The ground-state spin of spins 1 on a tetrahedron with a bridging site beside each edge

All 10 sites have spin s = 1. H = Σ J Sᵢ·Sⱼ over 18 bonds:
J = 1 on 1–2, 1–3, 1–4, 1–5, 1–6, 1–7, 2–3, 2–4, 2–5, 2–8, 2–9, 3–4, 3–6, 3–8, 3–10, 4–7, 4–9, 4–10
Without diagonalizing, which total spin from 0 to 10 has the least energy E(S)? M is the total Sᶻ.

Bounds are rounded outwards (lower ones down, upper ones up). Differences and the percentage come from the printed bounds.

Lieb–Mattis fails on the loop 1–2–3–1, with its 3 antiferromagnetic bonds. A best collinear state turns 2, 3, 4 down and frustrates 1–5, 1–6, 1–7, 2–3, 2–4, 3–4, for an energy −18 + 2×6 = −6 and |M| = 4. Others tie with it at |M| = 0 and 2.

S(A) sums the spins on the sites A, and a ⊗ b → c gives the sizes of two spins and of their sum. In a coupled state Sᵢ acts as gᵢS(A) (projection theorem), with g = 1 at first. Joining A to B adds the energy K times the product S(A)·S(B), where K = Σ J gᵢgⱼ over the bonds between them:
  Align S(1,9,10) to 3: g = 1/3.
  Align S(2,3,7) to 3: g = 1/3, inner bonds 1×1 = 1.
  Align S(4,5,6) to 3: g = 1/3.
  S(2,3,7) with S₈, 3 ⊗ 1 → 2: product (6 − 12 − 2)/2 = −4, K = 2×1×(1/3) = 2/3, energy −8/3; g scales by (12 − 4)/6 = 4/3 and −1/3.
  S(1,9,10) with S(2,3,7,8), 3 ⊗ 2 → 3: product (12 − 12 − 6)/2 = −3, K = 5×1×(1/3)×(4/9) = 20/27, energy −20/9; g scales by (12 − 3)/12 = 3/4 and 1/4.
  S(1,2,3,7,8,9,10) with S(4,5,6), 3 ⊗ 3 → 0: product (0 − 12 − 12)/2 = −12, K = 5×1×(1/4)×(1/3) + 5×1×(1/9)×(1/3) = 65/108, energy −65/9.
So min E ≤ 1 − 8/3 − 20/9 − 65/9 = −100/9, with S = 0. A matrix-product state certifies E(2) ≤ −12.446. Any sector with a lower bound above that is out.

Split H − (14/3)M into solvable pieces, whose minima add up to a lower bound. M′ is a piece's own M:
  (2/3) S₁·S(5,6,7) − 2M′ is least at 1 ⊗ 3 → 2: (2/3)×(−4) − 2×2 = −20/3; likewise S₂·S(5,8,9), S₃·S(6,8,10) and S₄·S(7,9,10)
  (1/6) S(1,2,5)² − (2/3)M′ is least at spin 1: (1/6)×2 − (2/3)×1 = −1/3; likewise S(1,3,6)², S(1,4,7)², S(2,3,8)², S(2,4,9)² and S(3,4,10)²
  (1/3) S(1,2,3,4)² − (2/3)M′ is least at spin 0: (1/3)×0 − (2/3)×0 = 0
Bonds in several pieces get their full J: 2/3 + 1/3 = 1 on 1–2, 1–5 (and bonds equivalent by symmetry). The pieces' fields total 2 + 4×2/3 = 14/3 on 1, 2, 3, 4; 2×2 + 2/3 = 14/3 on 5…10. Subtract the squares' s(s+1) terms, 26/3. The sum is −4×20/3 − 6×1/3 − 26/3 = −112/3, so at M = S, E(S) ≥ −112/3 + (14/3)S. That reaches −12.446 at S ≈ 5.33, and excludes S ≥ 6.

A moment bound minimizes ⟨H⟩ requiring only ⟨O†O⟩ ≥ 0 for spin polynomials O of a given degree (at degree 3, scalars and vectors on connected sites), and that S² acts as S(S+1) in the moments used. Optimality adds two facts about a sector's lowest state: ⟨[H, Sᵢ·Sⱼ×Sₖ]⟩ = 0, and ⟨[O, [H, O]]⟩ ≥ 0 for O = Σ c Sᵢ·Sⱼ. Certified bounds on E(S) (costs are for S = 2), with a dash where one wasn't run:
S | multiplets | degree 1 (5 moments, <0.1 s) ≥ | degree 2 (69, <0.1 s) ≥ | + optimality (69, 0.1 s) ≥ | + degree 3 (347, 0.5 s) ≥ | trial ≤
0 | 603 | −17.857 | −13.100 | −12.988 | −12.595 | −12.294
1 | 1585 | −17.812 | −13.188 | −13.089 | −12.719 | −12.277
2 | 2025 | −17.695 | −13.275 | −13.156 | −12.795 | −12.446
3 | 1890 | −17.436 | −13.011 | −12.851 | −12.412 | −11.963
4 | 1398 | −16.873 | −11.678 | – | – | –
5 | 837 | −15.715 | −9.352 | – | – | –
The spins not listed are already excluded.

Degree 1 removes none; degree 2 removes S = 4 and 5; optimality removes none; degree 3 removes S = 3. E(2) is enclosed to 0.349 (2.8% of 12.446). The bounds don't decide among S = 0, 1 and 2. The trial energy for S = 0 is 0.152 above that for 2, and E(0) is enclosed to 0.301.

Uncertified mean ⟨Sᶻᵢ⟩ at M = S = 2 in the last relaxation (trial state in brackets): −0.26 (−0.30) on {1,2,3,4}, 0.51 (0.53) on {5…10}. Over all sites they add up to M, apart from rounding.